The order of the levels of a Klapisch-type model potential

In the continuum in three dimensions, H = −½∇² + V(r) in atomic units, with V(r) = −(1 + 4e^(−4r) + 10r e^(−2r))/r. A level's label starts with its number of radial nodes plus ℓ + 1. In what order do the lowest levels come, and how short a proof does each step have?

Bounds are rounded outwards (lower ones down, upper ones up), and each staircase's heights away from the curve that it bounds, sometimes with an extra margin. Gaps between levels come from the printed numbers.

At a fixed energy ε, w = √r times the radial function obeys w″ = Qw in the variable ln r, with Q = (ℓ + ½)² + 2r²(V − ε). By Sturm's theorem its zeros count the sector's levels below ε, and raising Q can only remove zeros. So a staircase above Q can prove that one level is below ε, and a staircase below Q that the next is above. The table lists consecutive levels from a validated integration, with the running number of states, not counting spin. It then gives the gap to the next level, between the middles of their intervals and relative to the lower one's binding energy, a separating ε, and the fewest steps found for the two staircases, with at most 60 each and round radii.

level | E between | states | gap | ε | steps
1s | −8.518 and −8.517 | 1 | 91% | −3 | 5 + 4
2s | −0.7332 and −0.7331 | 2 | 21% | −0.63 | 54 + 44
2p | −0.5808 and −0.5807 | 5 | 78% | −0.3 | 8 + 6
3s | −0.1285 and −0.1284 | 6 | 24% | −0.11 | 24 + 13
3p | −0.09776 and −0.09775 | 9 | 42% | −0.069 | 7 + 3
3d | −0.056450 and −0.056449 | 14 | 0.69% | – | none found
4s | −0.056061 and −0.056060 | 15 | 17% | −0.051 | 40 + 24
4p | −0.04649 and −0.04648 | 18 | 32% | −0.036 | 11 + 9
4d | −0.03177 and −0.03176 | 23 | – | – | –

Three of these pairs of staircases are written out below. On a step of height ±k², let a be k times its length in ln r. Then y = w′/w becomes k(y + k tanh a)/(k + y tanh a) for +k², and k(y − k tan a)/(k + y tan a) for −k². A finite first step starts w at y = k, and the last step adds a zero if it's entered with y < −k. A wall is an infinitely high step, which starts w at zero or ends the count. Each row gives the radius where a step ends, its height (proved in interval arithmetic), a, the new y and the zeros so far. The proof itself uses unrounded a and y.

For 2p < −0.3, Q = 2.25 − 2r + 0.6r² − 20r²e^(−2r) − 8r e^(−4r), and a staircase above Q must give at least one zero:
r | height | a | y | zeros
0.27 | 2.26 | – | 1.503 | 0
0.49 | 0.18 | 0.2529 | 0.8567 | 0
0.72 | −0.94 | 0.3731 | 0.3546 | 0
1.5 | −1.65 | 0.9428 | −1.025 | 0
2 | −0.82 | 0.2605 | −1.814 | 0
2.95 | 1.1 | 0.4076 | −4.245 | 0
5.8 | 10.83 | 2.225 | 3.960 | 1
∞ | wall | – | – | 1

For 3s > −0.3, Q = 0.25 − 2r + 0.6r² − 20r²e^(−2r) − 8r e^(−4r), and a staircase below Q must give at most two zeros:
r | height | a | y | zeros
0.0215 | 0.04 | – | 0.2000 | 0
0.069 | −0.39 | 0.7282 | −0.2776 | 0
0.155 | −1.07 | 0.8372 | −2.029 | 0
2.5 | −4.02 | 5.575 | −0.1674 | 2
4.2 | −1.85 | 0.7056 | −1.482 | 2
∞ | 2.35 | – | k ≈ 1.533 | 2

For 3s < −0.11, Q = 0.25 − 2r + 0.22r² − 20r²e^(−2r) − 8r e^(−4r), and a staircase above Q must give at least three zeros:
r | height | a | y | zeros
0.0125 | 0.26 | – | 0.5099 | 0
0.025 | 0.13 | 0.2499 | 0.4443 | 0
0.041 | 0.01 | 0.04947 | 0.3684 | 0
0.058 | −0.14 | 0.1298 | 0.2831 | 0
0.074 | −0.29 | 0.1312 | 0.1983 | 0
0.091 | −0.43 | 0.1356 | 0.1045 | 0
0.115 | −0.57 | 0.1767 | −0.02955 | 0
0.14 | −0.76 | 0.1715 | −0.1816 | 0
0.17 | −0.96 | 0.1902 | −0.3840 | 0
0.205 | −1.18 | 0.2034 | −0.6558 | 0
0.26 | −1.43 | 0.2842 | −1.197 | 0
0.61 | −1.79 | 1.141 | 4.326 | 1
0.81 | −3.51 | 0.5313 | 1.368 | 1
1.05 | −4.07 | 0.5235 | 0.1464 | 1
1.75 | −4.43 | 1.075 | −3.320 | 1
5.3 | −4.18 | 2.265 | −0.2937 | 2
6.1 | −3.76 | 0.2726 | −0.8727 | 2
7 | −2.97 | 0.2372 | −1.469 | 2
8 | −1.66 | 0.1720 | −2.111 | 2
9.1 | 0.27 | 0.06694 | −2.851 | 2
10.5 | 3.51 | 0.2681 | −3.924 | 2
12.5 | 9.63 | 0.5411 | −6.367 | 2
17.5 | 32.63 | 1.922 | 13.17 | 3
∞ | wall | – | – | 3

For 3p > −0.11, Q = 2.25 − 2r + 0.22r² − 20r²e^(−2r) − 8r e^(−4r), and a staircase below Q must give at most one zero:
r | height | a | y | zeros
0.165 | 0.85 | – | 0.9220 | 0
0.255 | 0.23 | 0.2088 | 0.7313 | 0
0.34 | −0.28 | 0.1522 | 0.5364 | 0
0.44 | −0.8 | 0.2306 | 0.2861 | 0
0.54 | −1.25 | 0.2290 | 0.02412 | 0
0.66 | −1.68 | 0.2601 | −0.3192 | 0
0.82 | −2.1 | 0.3146 | −0.8518 | 0
1.95 | −2.55 | 1.383 | 5.116 | 1
6.5 | −2.36 | 1.850 | −0.9858 | 1
7.8 | −1.46 | 0.2203 | −1.537 | 1
9.4 | 0.03 | 0.03232 | −2.147 | 1
12 | 2.88 | 0.4144 | −2.941 | 1
∞ | 9.92 | – | k ≈ 3.150 | 1

For 4p < −0.036, Q = 2.25 − 2r + 0.072r² − 20r²e^(−2r) − 8r e^(−4r), and a staircase above Q must give at least three zeros:
r | height | a | y | zeros
0.36 | 2.3 | – | 1.517 | 0
0.62 | −0.4 | 0.3438 | 0.6942 | 0
0.92 | −1.6 | 0.4992 | 0.003429 | 0
4 | −2.4 | 2.277 | 1.825 | 1
5.7 | −4.7 | 0.7678 | −0.1478 | 1
9.8 | −6.8 | 1.413 | −25.72 | 1
18 | −10.4 | 1.961 | −0.8758 | 2
22 | −6.9 | 0.5271 | −2.984 | 2
27 | 0.8 | 0.1832 | −7.132 | 2
40 | 37.5 | 2.407 | 7.587 | 3
∞ | wall | – | – | 3

For 4d > −0.036, Q = 6.25 − 2r + 0.072r² − 20r²e^(−2r) − 8r e^(−4r), and a staircase below Q must give at most one zero:
r | height | a | y | zeros
2.65 | 0.75 | – | 0.8660 | 0
3.8 | −0.46 | 0.2445 | 0.5285 | 0
4.9 | −1.85 | 0.3458 | 0.03375 | 0
6.1 | −3.28 | 0.3967 | −0.7194 | 0
7.9 | −5.06 | 0.5816 | −2.784 | 0
20 | −7.64 | 2.567 | −0.6030 | 1
24 | −4.96 | 0.4060 | −1.766 | 1
29.5 | −0.28 | 0.1092 | −2.877 | 1
∞ | 9.9 | – | k ≈ 3.146 | 1